Cutting a 10-site piece of the triangular lattice into fragments: lower bounds in the attractive Hubbard model

The sites, with one orbital each, lie on a triangular grid:

   1   2       3
 4   5   6   7   8
   9      10

The 15 nearest-neighbour bonds are 1–2, 4–5–6–7–8, 1–4, 1–5, 2–5, 2–6, 3–7, 3–8, 4–9, 5–9, 6–10 and 7–10. The Hamiltonian is H = −Σ tᵢⱼhᵢⱼ + U Σ nᵢ↑nᵢ↓, where hᵢⱼ = Σσ (c†ᵢσ cⱼσ + h.c.) hops along a bond. The hopping tᵢⱼ is 0.5 on 2–5, and 1 on the other bonds, with U = −6.

We bound E₀, the lowest energy of this finite lattice model with six electrons, using interacting pieces of at most six sites.

Bounds are rounded outwards (lower ones down, upper ones up). Gaps and percentages come from the printed numbers.

From above, the best determinant found gives −21.623 and a Lanczos vector of spin 0 over 14,400 determinants gives E₀ ≤ −23.325, with a hopping energy of −9.79. For a lower bound, put xᵢ = nᵢ − 1 and qᵢ = xᵢ²/2. Since Σxᵢ = −4, the on-site terms equal −6Σqᵢ + 12, and any multiple μ(Σxᵢ + 4) can be subtracted. If H is cut into pieces, E₀ is at least the sum of their lowest eigenvalues, each taken over all electron numbers N and spins S (Anderson's bound).

Start with the stars (a site and its neighbours). A piece that lies inside a larger one is dropped. Each term is shared equally among those of the three pieces that contain it. Here μ = 0, which leaves a constant of 12.

piece | how many | N, S | energy ≥
−(h₁₂ + h₁₄ + h₁₅ + h₄₅ + h₄₉ + h₅₉) − (1/4)h₂₅ − (1/2)(h₂₆ + h₅₆) − 6(q₁ + q₄ + q₉) − 3(q₂ + q₅) − 2q₆ | 1 | 6, 0 | −16.211
−(1/4)h₂₅ − (1/2)(h₂₆ + h₅₆ + h₆₇ + h₆,₁₀ + h₇,₁₀) − 3(q₂ + q₅ + q₇ + q₁₀) − 2q₆ | 1 | 4, 0 | −8.216
−(h₃₇ + h₃₈ + h₇₈) − (1/2)(h₆₇ + h₆,₁₀ + h₇,₁₀) − 6(q₃ + q₈) − 2q₆ − 3(q₇ + q₁₀) | 1 | 4, 0 | −12.297

So E₀ ≥ 12 − 16.211 − 8.216 − 12.297 = −24.724. The pieces' ground states disagree: ⟨h₇,₁₀⟩ is 0.48 in {3, 6, 7, 8, 10} but 1.02 in {2, 5, 6, 7, 10} (the symmetry-averaged trial state has 0.54), and ⟨q₆⟩ is 0.383 in {2, 5, 6, 7, 10} but 0.459 in {1, 2, 4, 5, 6, 9} (the trial state has 0.405). Moving a little of a term to the piece where it contributes the higher energy raises the sum.

The next table tunes the shares, then adds a free-electron piece that spans the whole graph (its minimum is −Σ|one-electron levels|), and then lets overlapping pieces trade terms Sᵢ·Sⱼ, xᵢxⱼ and longer hops that cancel in the sum. Each entry has its own tuned μ.

pieces | how many | sites in each | equal | tuned | free piece | trades | gap/hopping energy | seconds
bonds | 15 | 2 | −31.053 | −29.473 | −27.840 | −27.840 | 46% | 1.0
stars | 3 | 5–6 | −24.506 | −23.563 | −23.563 | −23.514 | 1.9% | 3.0
connected triples | 23 | 3 | −29.318 | −26.890 | −26.355 | −25.514 | 22% | 5.9
triangles | 6 | 3 | −27.504 | −27.196 | −26.484 | −26.475 | 32% | 0.7
connected sets of four | 32 | 4 | −27.438 | −24.859 | −24.857 | −24.569 | 13% | 18
fused triangles (joined in pairs where they share a bond) | 5 | 3–4 | −26.272 | −25.871 | −25.642 | −25.530 | 23% | 1.3

For the stars, the three steps remove 80%, 0% and 4% of the equal shares' gap.

Here is a whole certificate on the stars, with the shares from the column “trades” rounded. Here μ = −0.32, which leaves a constant of 13.28. One piece is left with no terms. A piece's slack is its mean in the trial state less its bound.

piece | copies | N, S | energy ≥ | slack
−(h₁₂ + h₁₄ + h₁₅ + h₄₅ + h₄₉ + h₅₉) − 0.46h₂₅ − 0.78h₂₆ − 0.76h₅₆ − 6(q₁ + q₄ + q₉) − 5.48q₂ − 5.93q₅ + 0.06q₆ + 0.32(x₁ + x₄ + x₉) + 0.24x₂ + 0.33x₅ + 0.04x₆ + 0.02(x₂x₅ + x₅x₆) − 0.15x₂x₆ + 0.38S₂·S₅ − 2.72S₂·S₆ − 1.71S₅·S₆ | 1 | 4, 0 | −18.217 | 0.048
−0.04h₂₅ − 0.22h₂₆ − 0.24(h₅₆ + h₆₇) − 0.47h₆,₁₀ − 0.12h₇,₁₀ − 0.52q₂ − 0.07q₅ − 6.13q₆ − 0.17q₇ − 2.68q₁₀ + 0.08x₂ − 0.01x₅ + 0.17x₆ − 0.03x₇ + 0.04x₁₀ − 0.02(x₂x₅ + x₅x₆) + 0.15x₂x₆ − 0.01x₆x₇ − 0.03x₇x₁₀ − 0.38S₂·S₅ + 2.72S₂·S₆ + 1.71S₅·S₆ + 1.98S₆·S₇ + 2.36S₆·S₁₀ + 0.48S₇·S₁₀ | 1 | 3, 1/2 | −5.404 | 0.111
−(h₃₇ + h₃₈ + h₇₈) − 0.76h₆₇ − 0.53h₆,₁₀ − 0.88h₇,₁₀ − 6(q₃ + q₈) + 0.07q₆ − 5.83q₇ − 3.32q₁₀ + 0.32(x₃ + x₈) + 0.11x₆ + 0.35x₇ + 0.28x₁₀ + 0.01x₆x₇ + 0.03x₇x₁₀ − 1.98S₆·S₇ − 2.36S₆·S₁₀ − 0.48S₇·S₁₀ | 1 | 4, 0 | −13.179 | 0.034

So E₀ ≥ 13.28 − 18.217 − 5.404 − 13.179 = −23.520. The slacks add up to 0.193, which is this certificate's gap up to rounding, and 58% of that lies in the piece on {2, 5, 6, 7, 10}. The best entry in the table of all the cuts gives −23.514 ≤ E₀ ≤ −23.325.